A donor in a parabolic wire

The confinement has ω_x = 0.25 and ω_y = 1. In effective atomic units and without spin, H = ½p² + 0.03125x² + ½y² − 1/r. Enclose E, the lowest level with odd parity under x → −x, even parity under y → −y and even parity under z → −z, in the 3D continuum.

Bounds, including intermediate ones, are rounded outwards (lower ones down, upper ones up). Gaps and percentages come from the printed numbers.

Expanded, H = H₀ − 1/r with H₀ = ½p² + 0.03125x² + ½y². Its normal modes have Ω = 0.25 along x, with one quantum of 0.25 for the odd parity; Ω = 1 along y, and motion along z is free. So its spectrum in the sector starts at E₀ = 0.875.

Dropping the harmonic terms leaves the Coulomb level n = 2, so E ≥ −1/8. Giving 0.225p² to the attraction puts its level n = 2 at −0.125/0.45. Then H₀ − 0.225p² starts at 0.875·√0.55 ≥ 0.6489. Together, E ≥ 0.3711. From above, the trial function r e^(−λr) with nℓ, abs(m) = 2p, 1 has ⟨H⟩ = 0.5λ² − 0.5λ + (57/64)/λ², and λ = 1.3 gives E ≤ 0.7220.

To prove E ≥ ε, show that H − ε has no negative eigenvalue. For a share t of the kinetic energy, write H − ε = [t(p² + λ²)/2 − 1/r] + W. The bracket is diagonal in the Sturmians, which are Coulomb functions with the common exponent λ and ⟨1/r⟩ = 1. Its entries are tλn − 1, with n = radial nodes + ℓ + 1, so only the first few are negative. If W ≥ 0, then W ≥ WP(PWP)⁻¹PW for any projector P (Aronszajn), and with P on a few Sturmians that leaves a finite matrix. For one function φ, with w = ⟨s, Wφ⟩ on each Sturmian s, the determinant changes sign, so that one negative eigenvalue is lifted, if ⟨φ, Wφ⟩ + Σw²/(tλn − 1) < 0. Sturmians left out of a table have w = 0.

Take t = 0.28, λ = 1.5 and ε = 0.421. Then H₀ − 0.14p² starts at 0.875·√0.72 ≥ 0.74246. That is at least ε + tλ²/2 = 0.736, so W ≥ 0. For the single Sturmian φ with nℓ, abs(m) = 2p, 1,
  Wφ = [2.16/r − 1.546 + 0.03125x² + ½y²]φ.
The table has each operator's element between s and φ at λ = 1. By scaling, w is their sum with the weights −1.546/1.5 ≈ −1.03067, 0.03125/1.5³ ≈ 0.00925926 and 0.5/1.5³ ≈ 0.148148, plus 2.16 for s = φ.
s (nℓ, abs(m)) | overlap | x² | y² | w | tλn − 1 | w²/(tλn − 1)
2p, 1 | 2 | 9 | 3 | 0.62644 | −0.16 | −2.4527
3p, 1 | −1 | −27/2 | −9/2 | 0.23900 | 0.26 | 0.21970
4p, 1 | 0 | 27√10/10 | 9√10/10 | 0.50069 | 0.68 | 0.36866
4f, 3 | 0 | 6 | −6 | −0.83333 | 0.68 | 1.0212
4f, 1 | 0 | −6√15/5 | −2√15/5 | −0.27254 | 0.68 | 0.10923
5p, 1 | 0 | −9√5/10 | −3√5/10 | −0.11801 | 1.1 | 0.012660
5f, 3 | 0 | −3√2/2 | 3√2/2 | 0.29463 | 1.1 | 0.078915
5f, 1 | 0 | 3√30/10 | √30/10 | 0.096359 | 1.1 | 0.0084410
The last column and ⟨φ, Wφ⟩ = 0.62644 add up to −0.0075 < 0. That lifts the bracket's only negative entry, so E ≥ 0.421.

Now P takes all Sturmians with n ≤ N. The upper bound is Rayleigh–Ritz's in the same shells, with its own λ, and both are checked in interval arithmetic.
N | functions | λ | t | lower | upper | gap/binding | seconds, given λ
2 | 1 | 1.6 | 0.26 | 0.419 | 0.73 | 0.79 | 0.01
3 | 2 | 1.2 | 0.36 | 0.440 | 0.67 | 0.58 | 0.01
4 | 5 | 1.7 | 0.22 | 0.454 | 0.529 | 0.19 | 0.01
6 | 14 | 2 | 0.164 | 0.470 | 0.493 | 0.058 | 0.02
8 | 30 | 2 | 0.162 | 0.4766 | 0.4839 | 0.019 | 0.02
11 | 70 | 2 | 0.16 | 0.4806 | 0.48216 | 0.0040 | 0.02
15 | 168 | 2.5 | 0.11 | 0.48158 | 0.481721 | 3.6e-4 | 0.07
21 | 440 | 2.5 | 0.11 | 0.4816846 | 0.4816894 | 1.2e-5 | 0.4
λ and t are only roughly tuned in each row, so a row can do worse than an earlier bound. The binding energy obeys 0.3933106 ≤ E₀ − E ≤ 0.3933154, and relative gaps use its lower end. The earlier lower bounds fall short of the best upper one by 154% (free atom), 28% (shared kinetic energy) and 15% (one-function projection). For a host like ZnSe (mass 0.16, permittivity 9) the energy unit is 53.8 meV, so this level lies about 21.2 meV below E₀.

Keeping only the lowest angular momenta, at N = 15 and the same λ, with t searched afresh:
max ℓ | its weight in ψ at N = 21 (uncertified) | lower | upper
1 | 0.8682 | 0.419 | 0.66
3 | 0.1125 | 0.459 | 0.517
5 | 0.0161 | 0.4732 | 0.4895
7 | 0.0026 | 0.4783 | 0.4835
9 | 4.5e-4 | 0.4806 | 0.48214

The best Ritz function's moments (uncertified), with the first trial's in brackets, are ⟨1/r⟩ ≈ 0.494 (0.650), ⟨x²⟩ ≈ 4.10 (2.66), ⟨y²⟩ ≈ 0.472 (0.888) and ⟨z²⟩ ≈ 2.22 (0.888).

Varying a factor on the confining frequencies:
factor | E₀ | binding at least | at most
0.3 | 0.2625 | 0.25730 | 0.25731
0.7 | 0.6125 | 0.34495 | 0.34497
1 | 0.875 | 0.39331 | 0.39332
1.4 | 1.225 | 0.44633 | 0.44639

The sector's lowest level of H + gy² is concave in g, and its slope is the mean ⟨y²⟩. So the chords between lower bounds at ±g and E ≤ 0.4816894 enclose that mean.
g | lower at g | lower at −g | mean ≥ | ≤
0.009 | 0.4859180 | 0.4774159 | 0.4698 | 0.4749
0.0009 | 0.4821096 | 0.4812594 | 0.466 | 0.478
0.00009 | 0.4817271 | 0.4816421 | 0.41 | 0.53